An electron on a dipole of charges ±1 at a separation of 15, lowest π state: a two-sided bound from Temple's inequality, and the terms that raise the lower bound

An electron moves around two fixed point charges on the z axis: A, of charge 1, at z = −7.5, and B, of charge −1, at z = 7.5. Its distances are a from A and b from B. E is the lowest level with angular momentum 1 about the z axis. In atomic units, without the constant Coulomb energy between A and B,
  H = −∇²/2 + V, with V = 1/b − 1/a.
The task is to bound E from both sides, without a basis set. Proved bounds are rounded outwards at each step, starting from unrounded values. The window and the final percentages come from the printed energies, and a number after “at most” is rounded up.

Use the prolate spheroidal coordinates λ = (a + b)/15 and μ = (a − b)/15, and let p = λ² − μ², so that λ ≥ 1, −1 ≤ μ ≤ 1 and V = 4μ/(15p). The lowest state is unique and has no nodes beyond those that its symmetry forces, so it is χ times a function of λ and μ, where χ = x + iy. As ∇²χ = 0, ∇²(χf) = χΔf, where Δf = ∇²f + 2∇χ·∇f/χ. Then
  |∇λ|² = 4(λ² − 1)/(225p), |∇μ|² = 4(1 − μ²)/(225p), ∇λ·∇μ = 0, Δλ = 16λ/(225p), Δμ = −16μ/(225p).

Let E₁ be the next level among states of this form, or the start of their continuum if there is none. On these states (H − E)(H − E₁) ≥ 0, as no level lies between. For a trial state with mean ⟨H⟩ < E₁ and variance σ² = ⟨H²⟩ − ⟨H⟩², that gives
  ⟨H⟩ − σ²/(E₁ − ⟨H⟩) ≤ E ≤ ⟨H⟩ (Temple's inequality).
E₁ may be replaced by a proved lower bound that is still above ⟨H⟩, but not by a variational estimate, which is too high. So first bound E₁ from below.

Leaving out the nonnegative term 1/b can only lower each level. What is left is K = −∇²/2 − 1/a. This is hydrogen-like, with levels −1/(2n²), and among all states with this angular momentum about the axis there is one with n = 2 below those with n = 3. This proves E₁ ≥ −1/18 ≥ −0.0556.

So use E₁ ≥ −0.0556. Now take ψ = χP exp(−S). For any function g,
  H(χg exp(−S)) = χ(Wg + ∇S·∇g − Δg/2) exp(−S), with W = V + ΔS/2 − |∇S|²/2.
The variance is the mean square of Hψ/ψ − ⟨H⟩, the deviation of the local energy. Each round shows how much of it lies in a few regions, but chooses its term by scanning a fixed list of 18 terms for P and 3 for S. A constant in a denominator is tried at two values, and the better is used. Terms are ranked by the lower bound that they give. The best term, one of the next four, the one with the lowest ⟨H⟩ and a few drawn at random are shortlisted and optimized more thoroughly, and the best of them is kept. A large variational calculation, which is no part of the proof, is done first to set the regions and the constants, to measure gains and to judge when to stop.
The tables below are only computed. Those of the shortlists use unrounded values, and leave out near-ties with the best. For each state that is kept, P is optimized again after S is rounded, and ⟨H⟩ and σ² are enclosed by quadrature with rigorous error bounds.

Start with S = 3.45λ + 4.07μ and P = 1. The local energy is
  W = −0.1058(λ² − 1)/p − 165649(1 − μ²)/(1125000p) + 46λ/(375p) + 686μ/(5625p),
so its mean and variance follow from those of its terms, which are shown rounded:
  term | mean | covariances with the terms so far
  (λ² − 1)/p | 0.66671 | 0.041740
  (1 − μ²)/p | 0.33329 | −0.041740, 0.041740
  λ/p | 1.15007 | −0.03533, 0.03533, 0.29409
  μ/p | −0.67825 | 0.02164, −0.02164, −0.28306, 0.27760
Then ⟨H⟩ ≈ −0.061254 and σ² ≤ 1.62×10⁻⁵. Temple's correction is at most 1.62×10⁻⁵/0.00565 ≤ 0.00287, which proves −0.06413 ≤ E ≤ −0.06125.

Round 1. Of five regions, which may overlap, those with the most variance are:
  region | probability | share of σ² | mean deviation there
  a < 2.5 | 10% | 20% | −0.0003
  λ > 1.87 | 7% | 15% | −0.0053
  μ > −0.5 | 9% | 46% | 0.0055
With S = αλ + βμ, some shortlisted terms for P have these values of ∇S·∇g − Δg/2:
  g = λ: (4α(λ² − 1) − 8λ)/(225p)
  g = μ⁶: (12(9μ⁶ − 5μ⁴) + 24β(μ⁵ − μ⁷))/(225p)
  g = λ³: (12λ − 12αλ² − 36λ³ + 12αλ⁴)/(225p)
  g = μ/λ: (4μ/λ³ + 4αμ/λ² + 4β/λ + 12μ/λ − 4αμ − 4βμ²/λ)/(225p)
  g = μ²/λ: (−4/λ + 4μ²/λ³ + 4αμ²/λ² + 8βμ/λ + 24μ²/λ − 4αμ² − 8βμ³/λ)/(225p)
With all the parameters optimized again for each shortlisted term:
  term | its coefficient | ⟨H⟩ | σ² | lower bound
  λ in P | no gain (meaning under about 1% of what is left to gain)
  μ⁶ in P | −0.050 | −0.061286 | 1.04×10⁻⁵ | −0.06312
  λ³ in P | 0.054 | −0.061305 | 1.07×10⁻⁵ | −0.06319
  μ³ in S | −0.15 | −0.061299 | 7.40×10⁻⁶ | −0.06260
  μ/λ in P | −1.6 | −0.061322 | 5.50×10⁻⁶ | −0.06228
  μ²/λ in P | −0.10 | −0.061257 | 1.41×10⁻⁵ | −0.06374
Keep μ/λ in P. Rounded, S = 3.04λ + 3.37μ and P = 1 − 1.7μ/λ.
Then ⟨H⟩ ≈ −0.0613264 and σ² ≤ 5.55×10⁻⁶. Temple's correction is at most 5.55×10⁻⁶/0.00572 ≤ 9.71×10⁻⁴, which proves −0.062298 ≤ E ≤ −0.061326.

Round 2. Of five regions, which may overlap, those with the most variance are:
  region | probability | share of σ² | mean deviation there
  a < 2.5 | 10% | 26% | 0.0011
  μ < −0.94 | 7% | 17% | −0.0003
  μ > −0.5 | 9% | 47% | 0.0026
With S = αλ + βμ, some shortlisted terms for P have these values of ∇S·∇g − Δg/2:
  g = 1/λ²: (12/λ⁴ + 8α/λ³ + 4/λ² − 8α/λ)/(225p)
  g = λ²: (4 − 8αλ − 20λ² + 8αλ³)/(225p)
  g = 1/(1 + λ): (4α(1 − λ²)/(1 + λ)² + 8λ/(1 + λ)² + 4(1 − λ²)/(1 + λ)³)/(225p)
  g = μ⁴: (8(7μ⁴ − 3μ²) + 16β(μ³ − μ⁵))/(225p)
With all the parameters optimized again for each shortlisted term:
  term | its coefficient | ⟨H⟩ | σ² | lower bound
  1/λ² in P | 0.053 | −0.0613219 | 5.44×10⁻⁶ | −0.062273
  μ²/λ in P | −0.50 | −0.0613536 | 1.17×10⁻⁶ | −0.061556
  λ² in P | −0.059 | −0.0613354 | 3.80×10⁻⁶ | −0.061998
  1/(1 + λ) in P | −5.6 | −0.0613616 | 6.22×10⁻⁷ | −0.061470
  μ⁴ in P | −0.12 | −0.0613336 | 4.49×10⁻⁶ | −0.062116
Keep 1/(1 + λ) in P. Rounded, S = 2.68λ + 3.36μ and P = 1 + 2.7μ/λ − 5.5/(1 + λ).
Then ⟨H⟩ ≈ −0.0613617 and σ² ≤ 6.34×10⁻⁷. Temple's correction is at most 6.34×10⁻⁷/0.00576 ≤ 1.11×10⁻⁴, which proves −0.061473 ≤ E ≤ −0.061361.

Round 3. Of five regions, which may overlap, those with the most variance are:
  region | probability | share of σ² | mean deviation there
  a < 2.5 | 10% | 21% | within ±0.00005
  μ < −0.94 | 7% | 16% | 0.0006
  μ > −0.5 | 9% | 51% | 0.0006
With S = αλ + βμ, some shortlisted terms for P have these values of ∇S·∇g − Δg/2:
  g = λ²μ²: (−4λ² + 4μ² − 8αλμ² + 8βλ²μ + 8αλ³μ² − 8βλ²μ³)/(225p)
  g = λμ⁴: (24λ(2μ⁴ − μ²) + 16βλ(μ³ − μ⁵) + 4αμ⁴(λ² − 1))/(225p)
With all the parameters optimized again for each shortlisted term:
  term | its coefficient | ⟨H⟩ | σ² | lower bound
  λ²μ² in P | −0.0047 | −0.0613618 | 6.15×10⁻⁷ | −0.061469
  μ³ in S | −0.046 | −0.0613629 | 2.57×10⁻⁷ | −0.061407
  λμ⁴ in P | 0.027 | −0.0613613 | 5.54×10⁻⁷ | −0.061457
  μ⁴ in S | 0.026 | −0.0613628 | 2.95×10⁻⁷ | −0.061414
  μ²/λ in P | 3.0 | −0.0613625 | 2.24×10⁻⁷ | −0.061401
  λ in P | −0.073 | −0.0613623 | 5.68×10⁻⁷ | −0.061461
Keep μ²/λ in P, although μ³ in S gives a lower ⟨H⟩. Rounded, S = 2.86λ + 3.9μ and P = 1 + 6.2μ/λ − 15.5/(1 + λ) + 2.95μ²/λ.
Then ⟨H⟩ ≈ −0.06136254 and σ² ≤ 2.27×10⁻⁷. Temple's correction is at most 2.27×10⁻⁷/0.00576 ≤ 3.95×10⁻⁵, which proves −0.0614021 ≤ E ≤ −0.0613625.

Round 4. Of five regions, which may overlap, those with the most variance are:
  region | probability | share of σ² | mean deviation there
  λ > 1.87 | 8% | 37% | −0.0008
  μ < −0.94 | 7% | 5% | −0.00016
  μ > −0.5 | 9% | 46% | 0.0002
With S = αλ + βμ, some shortlisted terms for P have these values of ∇S·∇g − Δg/2:
  g = 1/(3 + λ): (4α(1 − λ²)/(3 + λ)² + 8λ/(3 + λ)² + 4(1 − λ²)/(3 + λ)³)/(225p)
  g = λμ: (4αμ(λ² − 1) + 4βλ(1 − μ²))/(225p)
With all the parameters optimized again for each shortlisted term:
  term | its coefficient | ⟨H⟩ | σ² | lower bound
  1/(3 + λ) in P | −68 | −0.06136447 | 3.83×10⁻⁸ | −0.0613711
  λμ in P | 0.22 | −0.06136384 | 1.10×10⁻⁷ | −0.0613829
  μ⁶ in P | −0.059 | −0.06136255 | 2.13×10⁻⁷ | −0.0613994
Keep 1/(3 + λ) in P. Rounded, S = 2.66λ + 3.94μ and P = 1 − 7.42μ/λ + 48.9/(1 + λ) − 3.8μ²/λ − 64.4/(3 + λ).
Then ⟨H⟩ ≈ −0.061364465 and σ² ≤ 3.91×10⁻⁸. Temple's correction is at most 3.91×10⁻⁸/0.00576 ≤ 6.79×10⁻⁶, which proves −0.06137126 ≤ E ≤ −0.06136446.

Round 5. Of five regions, which may overlap, those with the most variance are:
  region | probability | share of σ² | mean deviation there
  a < 2.5 | 10% | 26% | −0.00003
  μ < −0.94 | 7% | 16% | −0.00017
  μ > −0.5 | 9% | 49% | 0.00005
With S = αλ + βμ, some shortlisted terms for P have these values of ∇S·∇g − Δg/2:
  g = μ⁵: (40(2μ⁵ − μ³) + 20β(μ⁴ − μ⁶))/(225p)
With all the parameters optimized again for each shortlisted term:
  term | its coefficient | ⟨H⟩ | σ² | lower bound
  μ⁶ in P | 0.051 | −0.061364508 | 2.15×10⁻⁸ | −0.06136824
  μ⁵ in P | −0.061 | −0.061364489 | 2.64×10⁻⁸ | −0.06136907
  μ³ in S | 0.028 | −0.061364514 | 3.07×10⁻⁸ | −0.06136984
  λ²μ² in P | −0.0057 | −0.061364481 | 3.76×10⁻⁸ | −0.06137100
  μ⁴ in S | −0.034 | −0.061364566 | 1.01×10⁻⁸ | −0.06136633
Keep μ⁴ in S. Rounded, S = 2.68λ + 4.09μ − 0.035μ⁴ and P = 1 − 3.19μ/λ + 25.47/(1 + λ) − 2.43μ²/λ − 35.78/(3 + λ).
Then ⟨H⟩ ≈ −0.061364564 and σ² ≤ 1.05×10⁻⁸. Temple's correction is at most 1.05×10⁻⁸/0.00576 ≤ 1.83×10⁻⁶, which proves −0.06136640 ≤ E ≤ −0.06136456.
Only five rounds were planned, so stop here.

The window is 1.8×10⁻⁶ wide, at most 3.0×10⁻⁵ of the binding energy below the continuum for this symmetry at 0. The large variational calculation gives E ≈ −0.06136461 and E₁ ≤ −0.0108 (computed). So 97% of the window lies below E, and a better bound on E₁ could cut Temple's correction by at most 89%.